Frustrating spins 1/2 on a square with coupled diagonals

All 4 sites have spin s = 1/2. H = Σ J Sᵢ·Sⱼ over 6 bonds:
J = 3 on 1–2, 1–4
J = 1 on 1–3
J = x on 2–3, 2–4, 3–4
As x rises from 0, bound the first point x* at which the ground state's total spin changes.

Bounds are rounded outwards (lower ones down, upper ones up), and the intercepts and slopes of the states' lines are rounded up. Percentages come from the printed bounds.

Write H = A + xB. For x ≤ 0, Lieb–Mattis applies to the sublattices {1} and {2,3,4}, of spins 1/2 and 3×1/2 = 3/2, so S = 1. Let E be the lowest energy with S = 1, and F that of the other 2 sectors. Certified diagonalization (<0.1 s) gives, at x = 0:
S | multiplets | energy ≥ | slope ⟨B⟩ ≤
0 | 2 | −2.751 | −0.749
1 | 3 | −3.137 | 0.673
2 | 1 | 1.749 | 0.751

Split B into solvable pieces, with S(…) summing spins:
  0.5 S(2,3,4)² ≥ 0.5×(1/2)×(3/2) = 0.375
Subtract the squares' s(s+1) terms, 1.5×0.75 = 1.125. So B ≥ 0.375 − 1.125 = −0.75. By Weyl, F ≥ −2.751 − 0.75x while E's state at x = 0 gives E ≤ −3.136 + 0.673x, so x* ≥ 0.385/1.423 ≥ 0.270.

E and F are concave, so they lie above their chords and below their states' lines ⟨A⟩ + x⟨B⟩. The spin holds while one of E's lines is under F's chords, and has changed once one of F's lines is under E's chords. A coarse scan first finds the spin changed at x = 0.5, so start there.
x = 0.5: E ≥ −2.808 with line −3.127 + 0.64x, and F ≥ −3.126 (S = 0) with line −2.749 − 0.749x.
  −3.136 + 0.673x minus F's chord is −0.385 at 0 and 0.3265 at 0.5, so x* ≥ 0.5×0.385/0.7115 ≥ 0.2705.
  S = 0's line from x = 0, −2.749 − 0.749x, minus E's chord is 0.388 at 0 and −0.3155 at 0.5, so x* ≤ 0.5×0.388/0.7035 ≤ 0.2758.
x = 0.273: E ≥ −2.9544 with line −3.1337 + 0.657x, and F ≥ −2.9548 (S = 0) with line −2.7499 − 0.7499x.
  −3.1337 + 0.657x minus F's chord is −0.3827 at 0 and 0.000461 at 0.273, so x* ≥ 0.273×0.3827/0.383161 ≥ 0.2726.
  −2.7499 − 0.7499x minus E's chord is 0.3871 at 0 and −0.0002227 at 0.273, so x* ≤ 0.273×0.3871/0.3873227 ≤ 0.2729.

So 0.2726 ≤ x* ≤ 0.2729. The width is 0.11% of the lower end, and Weyl's bound reached 99.0% of that end. To first order in x, S = 0 would cross at (−2.751 + 3.137)/(0.673 + 0.749) ≈ 0.271. Classical spins start to cant near 0.429. Further diagonalization finds a ground state with S = 0 at x = 0.274, 0.5, 1, 1.5, 2, 3, 5 and 10.